Critical couplings of the Woods–Saxon well of radius 2 in two dimensions, from Birman–Schwinger traces

In the continuum in two dimensions, H = −∇² − g v(r) (ħ = 1, mass ½), with v(r) = 1/(1 + e^(r − 2)). Bound states with |m| = 1 appear at couplings g₁ < g₂ < …. Bound the first two from the sums Tₙ = Σⱼ gⱼ⁻ⁿ, then repeat for |m| = 2 and for |m| = 3.

Bounds are rounded outwards (lower ones down, upper ones up). Percentages come from the printed numbers.

At zero energy the radial function is r f, with f″ + 3f′/r = −g v f and f(0) = 1. It decays when the Jost function D(g) = f(∞) vanishes. Expanding f = Σ(−g)ⁿfₙ gives f₀ = 1 and fₙ₊₁(r) = ∫₀^r s v(s) [1 − (s/r)²] fₙ(s) ds/2, and these nested integrals were enclosed with piecewise Taylor polynomials in 0.5 s. With D = Σ(−g)ⁿdₙ:

d₁ = ∫ r v dr/2 ≈ 1.756961
d₂ ≈ 0.9721879, d₃ ≈ 0.2618536, d₄ ≈ 0.04165435, d₅ ≈ 0.004371392, d₆ ≈ 0.0003252328

Decimals are shown rounded, and later steps use unrounded values. D is the determinant Π(1 − g/gⱼ) of a positive kernel, so T₁ = d₁, T₂ = d₁T₁ − 2d₂, and so on by Newton's identities:

T₂ ≈ 3.086911 − 1.944376 ≈ 1.142535
T₃ ≈ 2.007390 − 1.708096 + 0.7855609 ≈ 1.084855
T₄ ≈ 1.906048 − 1.110759 + 0.4600666 − 0.1666174 ≈ 1.088738
T₅ ≈ 1.106036, T₆ ≈ 1.127014

Positivity means Tₙ^(−1/n) < g₁ < Tₙ₋₁/Tₙ. By Bonferroni's inequalities, the first zero of D cut off at order n is a lower bound for odd n and an upper one for even n. A validated node count gives 0.9803325 < g₁ < 0.9803326, and brackets give each printed bound's relative error, from the middle of that interval.

n | Tₙ^(−1/n) | Tₙ₋₁/Tₙ | zero at order n
1 | 0.569 (42%) | none | 0.569 (42%)
2 | 0.935 (4.6%) | 1.538 (57%) | none
3 | 0.9732 (0.73%) | 1.054 (7.5%) | 0.924 (5.7%)
4 | 0.9789 (0.15%) | 0.997 (1.7%) | 0.9887 (0.85%)
5 | 0.98004 (0.030%) | 0.9844 (0.41%) | 0.97974 (0.060%)
6 | 0.980268 (0.0066%) | 0.9814 (0.11%) | 0.980365 (0.0033%)

Four traces also define a 2×2 Ritz problem, (T₁ − gT₂)(T₃ − gT₄) = (T₂ − gT₃)², or g² − 10.04884g + 8.963592 = 0. Its roots G₁ ≈ 0.98942 and G₂ ≈ 9.0594 give g₁ ≤ 0.9895, 1.8 times closer than T₃/T₄, and g₂ ≤ 9.06. Taking G₂⁻⁴ ≈ 0.000148 out of T₄ raises that trace's bound from 0.978969 to g₁ ≥ 0.979002, which removes 2.4% of its error. Taking G₁⁻² ≈ 1.0215 out of T₂ gives g₂ ≥ 2.87, which is 21% below the node count's g₂ ≈ 3.6311.

For |m| = 2, the kernel is [1 − (s/r)⁴]/4:
d₁ = ∫ r v dr/4 ≈ 0.8784804
d₂ ≈ 0.3029367, d₃ ≈ 0.05712887, d₄ ≈ 0.006836498
T₂ ≈ 0.7717278 − 0.6058735 ≈ 0.1658543
T₃ ≈ 0.1456998 − 0.2661240 + 0.1713866 ≈ 0.05096240
T₄ ≈ 0.04476947 − 0.05024337 + 0.05018660 − 0.02734599 ≈ 0.01736671
Then g² − 24.02731g + 60.95774 = 0, so 2.754 ≤ g₁ ≤ 2.89 and, from T₃, 4.76 ≤ g₂ ≤ 21.2.

For |m| = 3, the kernel is [1 − (s/r)⁶]/6:
d₁ = ∫ r v dr/6 ≈ 0.5856536
d₂ ≈ 0.1458882, d₃ ≈ 0.02101499, d₄ ≈ 0.002000636
T₂ ≈ 0.342990136 − 0.291776383 ≈ 0.05121375
T₃ ≈ 0.0299935185 − 0.0854399441 + 0.0630449795 ≈ 0.007598554
T₄ ≈ 0.0044501204 − 0.0074714818 + 0.0123075063 − 0.0080025438 ≈ 0.001283601
Then g² − 45.32432g + 228.4086 = 0, so 5.28 ≤ g₁ ≤ 5.78 and, from T₃, 7.4 ≤ g₂ ≤ 39.6.

In these two cases node counts give g₁ ≈ 2.7791 and 5.3975, and g₂ ≈ 6.5545 and 10.294, so g₂/g₁ goes from 3.70 to 2.36 and 1.91. Bargmann's 1/T₁ now falls short of g₁ by 59% and 68%, and T₂^(−1/2) by 12% and 18%. These intervals don't order the second |m| = 1 level and the first |m| = 3 level, which the node count puts at g ≈ 3.6311 and 5.3975.